Weighted Anderson clusters for the spin-½ Heisenberg ladder with decorated rungs

Each cell n ∈ ℤ has spins aₙ, bₙ and cₙ of length ½ (ħ = 1), and

H = Σₙ [aₙ·aₙ₊₁ + cₙ·cₙ₊₁ + 0.5 (aₙ·bₙ + bₙ·cₙ)].

Bound the ground-state energy per cell, e, by sharing each coupling among its copies in a finite cluster, equally and then optimally.

Gaps and percentage ranges come from the printed, rounded bounds, and the ranges are rounded outwards (lower ends down, upper ends up).

If the translates of K add up to H, then e is at least K's lowest level. All bounds are verified and rounded outwards. On the consecutive sites c₁, a₂, b₂, c₂, a₃ (written c₁…a₃), equal shares give

K = a₂·a₃ + c₁·c₂ + (1/2) (a₂·b₂ + b₂·c₂).

The sectors of K begin at −1.611 for total spin ½ (5 multiplets), −0.5 for 3/2 (4) and 0.75 for 5/2 (1). The lowest is a root of 16λ³ + 28λ² − 2λ − 9. So e ≥ −1.611.

On a₁…a₃, equal shares give

K = (1/2) (a₁·a₂ + a₂·a₃) + c₁·c₂ + (1/4) (a₁·b₁ + a₂·b₂ + b₁·c₁ + b₂·c₂).

The sectors of K begin at −1.4551 for total spin ½ (14 multiplets), −1.267 for 3/2 (14), −0.393 for 5/2 (6) and 0.75 for 7/2 (1). So e ≥ −1.456.

The lowest multiplet has ⟨a₁·a₂⟩ = −0.36 and ⟨a₂·a₃⟩ = −0.56; ⟨a₁·b₁⟩ = −0.58 and ⟨a₂·b₂⟩ = −0.25; ⟨b₁·c₁⟩ = −0.138 and ⟨b₂·c₂⟩ = −0.150. To first order, moving part of a positive coupling to a copy with a higher mean raises the level. Optimizing and rounding gives

K = 0.5 a₁·a₂ + 0.5 a₂·a₃ + c₁·c₂ + 0.5 a₂·b₂ + 0.25 b₁·c₁ + 0.25 b₂·c₂.

The sectors of K begin at −1.4175 for total spin ½, −1.390 for 3/2, −0.397 for 5/2 and 0.75 for 7/2. So e ≥ −1.418. This cluster's −1.417 in the table below uses the shares before rounding.

Matrix-product states of bond dimension χ give e ≤ −0.925 (χ = 2), −1.105 (χ = 4), −1.118 (χ = 8), −1.127 (χ = 16), −1.129 (χ = 32) and −1.130 (χ = 48). For 12 of the 26 clusters tried, picked by their results, the table has the lower bound with equal shares, that level's total spin, and the bound with optimized shares. A gap is the distance to −1.130 as a fraction of |e| ≈ 1.130.

cluster | spins | states | equal shares | total spin | gap | optimized | gap | time
c₁…a₃ | 5 | 32 | −1.611 | ½ | 43% | −1.611 | 43% | 0.01 s
a₁…c₂ | 6 | 64 | −1.611 | 0 | 43% | −1.611 | 43% | 0.01 s
a₁…a₃ | 7 | 128 | −1.456 | ½ | 29% | −1.417 | 25% | 0.03 s
c₁…a₄ | 8 | 256 | −1.332 | 0 | 18% | −1.248 | 10% | 0.05 s
a₁…c₃ | 9 | 512 | −1.285 | ½ | 14% | −1.227 | 8.6% | 0.06 s
a₁…a₄ | 10 | 1024 | −1.289 | 0 | 14% | −1.221 | 8.1% | 0.2 s
b₁…b₄ | 10 | 1024 | −1.311 | 0 | 16% | −1.241 | 9.8% | 0.1 s
c₁…c₄ | 10 | 1024 | −1.289 | 0 | 14% | −1.221 | 8.1% | 0.2 s
c₁…a₅ | 11 | 2048 | −1.265 | ½ | 12% | −1.205 | 6.6% | 0.1 s
a₁…c₄ | 12 | 4096 | −1.263 | 0 | 12% | −1.203 | 6.5% | 0.6 s
a₁…a₅ | 13 | 8192 | −1.240 | ½ | 9.7% | −1.186 | 5.0% | 0.8 s
c₁…a₆ | 14 | 16384 | −1.236 | 0 | 9.4% | −1.177 | 4.2% | 4 s

So −1.177 ≤ e ≤ −1.130. The lower bound comes from the row c₁…a₆, whose shares are listed below. Optimized, a₁…c₃ already beats the −1.236 of 14 spins with equal shares. On c₁…a₅ optimizing gains 0.060. With the rest kept equal, reweighting aₙ·aₙ₊₁ and cₙ·cₙ₊₁ alone recovers 67% of the unrounded gain; aₙ·bₙ and bₙ·cₙ alone, 18% (separate gains need not add up).

On c₁…a₆, the rounded shares below, listed from left to right, prove e ≥ −1.177. At the optimum, some state of the lowest level gives all copies of a term one mean. The means are uncertified.

term | copies' means at equal shares | new shares | common mean at the optimum | trial state
aₙ·aₙ₊₁ | −0.44, −0.40, −0.31, −0.60 | 0.17, 0.38, 0.33, 0.12 | −0.413 | −0.387
cₙ·cₙ₊₁ | −0.60, −0.31, −0.40, −0.44 | 0.12, 0.33, 0.38, 0.17 | −0.413 | −0.387
aₙ·bₙ | −0.50, −0.31, −0.41, −0.22 | 0.01, 0.19, 0.2, 0.1 | −0.351 | −0.357
bₙ·cₙ | −0.22, −0.41, −0.31, −0.50 | 0.1, 0.2, 0.19, 0.01 | −0.351 | −0.357

The classical energy is −0.75, so fluctuations deepen it by 50.6 to 57.0%. Linear spin-wave theory gives −1.1044, above [−1.177, −1.130].

With coupling J on aₙ·bₙ and bₙ·cₙ, the cluster a₁…a₃ has these rounded best shares. The upper bounds use χ ≤ 16.

J | equal-share bound | shares of aₙ·aₙ₊₁ | aₙ·bₙ | bₙ·cₙ | e ≥ | e ≤
0.25 | −1.334 | 0.5, 0.5 | 0, 0.25 | 0, 0.25 | −1.304 | −0.971
0.75 | −1.613 | 0.5, 0.5 | 0, 0.75 | 0.25, 0.5 | −1.582 | −1.321
1 | −1.799 | 0.5, 0.5 | 0.1, 0.9 | 0.3, 0.7 | −1.771 | −1.535
1.5 | −2.223 | 0.5, 0.5 | 0.25, 1.25 | 0.5, 1 | −2.204 | −1.994